Bosons with frustrated hopping on the star lattice at fixed chemical potential: moment bootstrap

Each site of the infinite star lattice (the 3.12.12 tiling, whose triangles are joined by link bonds) holds any number of bosons, n = b†b. A site has 2 triangle bonds and 1 link bond.
H = Σ_triangle (b_i†b_j + h.c.) + 0.1 Σ_link (b_i†b_j + h.c.) + 4 Σ n_i(n_i − 1) − 11 Σ n_i.
Bound e, the lowest energy per site over all particle numbers.

Bounds and proved ranges are rounded outwards (lower ends down, upper ends up). Gaps come from the rounded bounds.

For a first lower bound, dropping (b_i + b_j)†(b_i + b_j) ≥ 0 from every bond leaves 4n(n − 1) − 13.1n on each site. For n = 0, 1, 2, … this convex function starts 0, −13.1, −18.2, −15.3, −4.4, so e ≥ −18.2.

Trial states give the upper bounds −14.1177 from a mean-field product with ⟨n⟩ = 1.97 and |⟨b⟩| = 0.81; −14.8227 from a product of clusters of 3 sites.

The bootstrap works with the moments of a large periodic lattice's ground state, which stays a ground state when averaged over the space group, complex conjugation and the global phase. Let 1 be a neighbour of site 0 across a triangle bond and 2 be a neighbour across a link bond, and average over the choices. Then
e = −11⟨n⟩ + 4⟨b†²b²⟩ + 2⟨b₀†b₁⟩ + 0.1⟨b₀†b₂⟩.
Minimizing this under constraints that the ground state obeys gives a lower bound. For any operators O, the matrix ⟨O†O′⟩ is positive (positivity), and ⟨[H, O]⟩ = 0 (stationarity). As no O can lower the energy, the matrix G(O, O′) = ½⟨O†[H, O′] + O′†[H, O]⟩ is positive too (stability). For example,
G(b, b) = 11⟨n⟩ − 8⟨b†²b²⟩ − 2⟨b₀†b₁⟩ − 0.1⟨b₀†b₂⟩
G(b†, b†) = −11 + 5⟨n⟩ + 8⟨b†²b²⟩ + 2⟨b₀†b₁⟩ + 0.1⟨b₀†b₂⟩
G(n, n) = −2⟨b₀†b₁⟩ − 0.1⟨b₀†b₂⟩
G(b², b²) = 14⟨b†²b²⟩ − 16⟨b†³b³⟩ − 4⟨b₀†²b₀b₁⟩ − 0.2⟨b₀†²b₀b₂⟩
G(b†b², b†b²) = 3⟨b†²b²⟩ − 13⟨b†³b³⟩ − 8⟨b†⁴b⁴⟩ − 4⟨b₀†²b₀b₁⟩ − 0.2⟨b₀†²b₀b₂⟩ − 2⟨b₀†³b₀²b₁⟩ − 0.1⟨b₀†³b₀²b₂⟩
G(b†², b†²) = −28 + 40⟨n⟩ + 82⟨b†²b²⟩ + 16⟨b†³b³⟩ + 8⟨b₀†b₁⟩ + 0.4⟨b₀†b₂⟩ + 4⟨b₀†²b₀b₁⟩ + 0.2⟨b₀†²b₀b₂⟩
G(b, b†b²) = 3⟨b†²b²⟩ − 8⟨b†³b³⟩ − 2⟨b₀†²b₀b₁⟩ − 0.1⟨b₀†²b₀b₂⟩

The first rung is positivity for the operators 1, b₀², b₀³, and b, b† and n on site 0 and its 3 neighbours. Later rungs add stationarity and stability, which grow with the moments in use, and these groups of operators with their adjoints (not counting any that the first rung has):
hops (6 operators): b_i†b_j, n_j on bonds at site 0
far (36 operators): b within four steps
two-step (14 operators): b_i†b_k for two-step paths that contain site 0, other than the hops
cubics (32 operators): b_i, n_i b_i, n_i b_j, b_i†b_j² on the hops' bonds
pairs (13 operators): b_i², b_i b_j there
quartics (19 operators): b_i†²b_i², b_i†²b_i b_j, n_i n_j there
integers: ⟨O†(n₀ − m)(n₀ − m − 1)O′⟩ is positive, for m = 0…3 and O of degree 2 or less
Each dual certificate is checked in interval arithmetic. Its residual is controlled by a priori bounds ⟨b†ᵏbᵏ⟩ ≤ 2.7, 4.4, 5.3, 4.2, … for k = 1, 2, …, which follow from G(bᵏ, bᵏ) ≥ 0.

Each row keeps the earlier constraints. Where there was a choice, the first column shows the gap that each candidate would leave, and the best was taken. Gaps to −14.8227 are relative to the size of the best trial state's hopping energy, which is 1.24.
gap if added | added | moments | largest matrix | e ≥ | gap | seconds (other candidates excluded)
– | first rung | 9 | 5 | −16.2007 | 111% | 0.03
– | stationarity and stability | 16 | 5 | −16.2007 | 111% | 0.03
hops 24%, far 111%, two-step 76%, cubics 62%, pairs 111%, quartics 72%, integers 111% | hops | 60 | 11 | −15.1231 | 24% | 0.05
far 24%, two-step 10%, cubics 17%, pairs 19%, quartics 10%, integers 24% | quartics | 141 | 30 | −14.9482 | 10% | 0.09
far 9.8%, two-step 4.6%, cubics 7.7%, pairs 10%, integers 9.9% | two-step | 187 | 44 | −14.8792 | 4.6% | 0.1
far 4.5%, cubics 3.1%, pairs 4.6%, integers 4.2% | cubics | 323 | 44 | −14.8609 | 3.1% | 0.4
far 2.8%, pairs 3.1%, integers 2.0% | integers | 329 | 44 | −14.8480 | 2.0% | 0.5
far 1.8%, pairs 2.0% | far | 777 | 44 | −14.8456 | 1.8% | 2
– | pairs | 777 | 44 | −14.8455 | 1.8% | 2
The last rung has 129 stationarity equations. Its gap is 14% without stability, 8.3% without quartics, 6.2% without two-step, 4.5% without hops, 4.2% without cubics, 2.8% without integers, 2.1% without stationarity, 2.0% without far and still 1.8% without pairs.

Some optimal moments of the first and last rungs follow. They are uncertified, and quantities at an optimum use their unrounded values. Extremizing a moment on the last rung, with the energy held below the best trial state's, proves a range for it. A dash marks a first-rung moment that isn't in e.
moment | first rung | last rung | proved range
⟨n⟩ | 2.013 | 1.994 | 1.964 to 2.021
⟨b†²b²⟩ | 2.04 | 2.09 | 2.02 to 2.19
⟨b₀†b₁⟩ | −1.006 | −0.630 | −0.657 to −0.595
⟨b₀†b₂⟩ | −2.01 | −0.33 | −0.63 to 0.01
⟨n₀n₁⟩ | – | 3.92 | 3.80 to 4.03
⟨b†³b³⟩ | – | 0.33 | 0.27 to 0.44
At the last optimum, G(b, b†b²)² ≤ G(b, b) G(b†b², b†b²) reads 5.57² ≤ 6.47 × 6.89. The bounds leave open whether the density is exactly 2. In all, −14.8455 ≤ e ≤ −14.8227. Fitted to the last rung's moments, the operator A ≈ b₀ − 0.88n₀b₀ − 0.025 Σ_triangle b_j − 0.013 Σ_link b_j − 0.16n₀ Σ_triangle b_j − 0.048n₀ Σ_link b_j + 0.23 Σ_triangle n_j b_j + 0.049 Σ_link n_j b_j has ⟨A†A⟩ = 0.056 before rounding, against 2.0 for its first term alone, so its square is a nearly tight constraint.

With stationarity, stability, hops, quartics and two-step added, at other chemical potentials:
coefficient of Σ n | e ≥ | trial state's e | ⟨n⟩
−7 | −7.71 | −7.48 | 1.10 to 1.76
−9 | −11.08 | −10.82 | 1.56 to 2.02
−13 | −19.04 | −18.82 | 1.97 to 2.44
−15 | −23.70 | −23.05 | 2.05 to 2.84